First hole band in a continuum model of alternately twisted trilayer MoSe₂ at 4.5°, with a 5 meV bias

Take a moiré period of 4.2 nm and a mass of 0.6 mₑ, rounded so that a wave p = (h, j), in reciprocal vectors 60° apart, costs 189|p|² = 189(h² + hj + j²) meV. Summing over g = (1, 0), (−1, 1), (0, −1), and with illustrative couplings, one valley's holes see −22 Σ cos(g·r + 50°) + 2.5 in layer 1, −44 Σ cos(g·r − 50°) in layer 2 and −22 Σ cos(g·r + 50°) − 2.5 in layer 3. Tunnelling out of layer 2 multiplies by −9 Σ exp(iq·r), over q = (−1/3, −1/3), (2/3, −1/3), (−1/3, 2/3). Bloch vector k has p = k + G + K in layers 1 and 3 and k + G − K in layer 2, with K = (1/3, 1/3). G is any reciprocal vector. With bands E₁(k) ≤ E₂(k) ≤ …, bound the first one's width W and the gap Δ = min E₂ − max E₁, and test whether the band is topological.

Bounds not marked as approximate are rounded outwards (lower ones down, upper ones up), scaled squared distances up and margins down. Percentages and bounds on W and Δ come from the printed numbers.

The potential is at least −84.9 and the tunnelling at most 38.2 in norm, so H ≥ 189|p|² − 123.1. Using that on the waves beyond a cutoff, in the Schur complement, gives a lower matrix to set against Ritz's. At Γ and ±K, combine each wave with its turns by 120°, which takes (1, 0) to (−1, 1), and by 240°, weighted by 1, ωᵐ and ω²ᵐ, with ω = exp(2πi/3). H conserves this rotation index m, and the waves with |p|² ≤ 1/3 give these small matrices:

k | m | layer: diagonal entry | size of coupling | lowest level ≤ | with more waves
Γ | 0 | 1: 63 + 2.5 − 22 cos 50° ≈ 51.36; 2: 63 − 44 cos 50° ≈ 34.72; 3: 63 − 2.5 − 22 cos 50° ≈ 46.36 | 18, 18 | 15.4 | [8.3, 8.4]
Γ | 1 | 1: 63 + 2.5 − 22 cos 170° ≈ 87.17; 2: 63 − 44 cos 170° ≈ 106.33; 3: 63 − 2.5 − 22 cos 170° ≈ 82.17 | 9, 9 | 78.1 | [68.2, 68.3]
Γ | 2 | 1: 63 + 2.5 − 22 cos 290° ≈ 57.98; 2: 63 − 44 cos 290° ≈ 47.95; 3: 63 − 2.5 − 22 cos 290° ≈ 52.98 | 9, 9 | 38.4 | [36.2, 36.3]
K | 0 | 1: 63 + 2.5 − 22 cos 50° ≈ 51.36; 2: 0; 3: 63 − 2.5 − 22 cos 50° ≈ 46.36 | 9√3, 9√3 | −8.4 | [−21.6, −21.5]
K | 1 | 1: 63 + 2.5 − 22 cos 290° ≈ 57.98; 3: 63 − 2.5 − 22 cos 290° ≈ 52.98 | 0 | 53.0 | [50.6, 50.7]
K | 2 | 1: 63 + 2.5 − 22 cos 170° ≈ 87.17; 3: 63 − 2.5 − 22 cos 170° ≈ 82.17 | 0 | 82.2 | [75.9, 76.0]
−K | 0 | 1: 2.5; 2: 63 − 44 cos 50° ≈ 34.72; 3: −2.5 | 9√3, 9√3 | −11.1 | [−16.6, −16.5]
−K | 1 | 2: 63 − 44 cos 290° ≈ 47.95 | – | 48.0 | [42.5, 42.6]
−K | 2 | 2: 63 − 44 cos 170° ≈ 106.33 | – | 106.4 | [88.0, 88.1]

In the whole zone |k| ≤ 1/√3, and one lower matrix serves for all levels below 48 if the omitted waves lie higher:

waves | omitted waves at least | upper − lower for E₁ and E₂ at the corners
36 | 189(√(13/3) − 1/√3)² − 123.1 ≈ 305 | up to about 0.32
63 | 189(√(19/3) − 1/√3)² − 123.1 ≈ 588 | up to about 0.014

The rotations and a mirror with complex conjugation leave 1/6 of the zone, a triangle with corners Γ = (0, 0), K′ = (2/3, −1/3) and K = (1/3, 1/3) (K′ is equivalent to −K). Cut it into cells, and let μ ≤ E₁ be the lower matrix's least eigenvalue. For any point c, μ − 189|k − c|² is concave in k, so its least value at the corners bounds the whole cell. With rounded entries, four triangles give E₁ ≥ −27.5:

corners | μ there | c | 189 × squared distance to c | least difference
Γ, (1/3, −1/6), (1/6, 1/6) | 8.3, −7.5, −10.6 | (0.23, 0.03) | 11.5, 5.5, 2.7 | −13.3
(1/6, 1/6), (1/3, −1/6), K | −10.6, −7.5, −21.6 | (0.33, 0.16) | 4.9, 20.0, 5.8 | −27.5
(1/3, −1/6), (1/2, 0), K | −7.5, −14.6, −21.6 | (0.33, 0.16) | 20.0, 5.2, 5.8 | −27.5
(1/3, −1/6), K′, (1/2, 0) | −7.5, −16.6, −14.6 | (0.59, −0.19) | 11.5, 3.0, 5.2 | −19.8

From above, freeze each cell's lowest state at its centre. Its energy is convex in k, so the corners prove E₁ ≤ 15.1:

corners | frozen state's energy there
Γ, (1/6, −1/12), (1/6, 1/6) | 15.1, 6.4, −3.3
(1/6, −1/12), (1/3, −1/6), (1/6, 1/6) | 4.8, −2.2, −0.7
(1/6, 1/6), (1/3, −1/6), K | −9.5, 11.2, −15.8
(1/3, −1/6), K′, K | −1.7, −1.9, 6.8

E₂ is bounded from below like E₁, after adding to the lower matrix a large multiple of the projector on the centre's lowest state, which has rank one. Conversely, E₁ ≤ −21.552 at K, E₁ ≥ 8.313 at Γ and E₂ ≤ −3.125 at −K, so Δ ≤ −11.438 and W ≥ 29.865. The slack is the distance to that, as a share of it. Now bisect the worst cell repeatedly, each half keeping its parent's bound if that is better. Here the corner values and distances aren't rounded.

triangles, at most | min E₁ ≥ | max E₁ ≤ | min E₂ ≥ | W ≤ | slack | time
4 | −27.4 | 15.1 | −3.3 | 42.5 | 42% | 0.2 s
16 | −21.575 | 8.355 | −3.126 | 29.930 | 0.22% | 0.7 s

So 29.865 ≤ W ≤ 29.930 and −11.481 ≤ Δ ≤ −11.438 meV. The bands overlap in energy, so these bounds don't show that band 1 is separate, or decide its Chern number.

As the bias (half of which is added to layer 1, and half taken from the last layer) varies from its 5 meV, these are the lowest state's m and the least margin by which it lies below the next:

bias | Γ | K | −K
0 | 0, by 28 | 0, by 68 | 0, by 12
5 | 0, by 27 | 0, by 68 | 0, by 13
15 | 0, by 27 | 0, by 64 | 0, by 18
40 | 0, by 24 | 0, by 54 | 0, by 35
80 | 0, by 17 | 0, by 38 | 0, by 64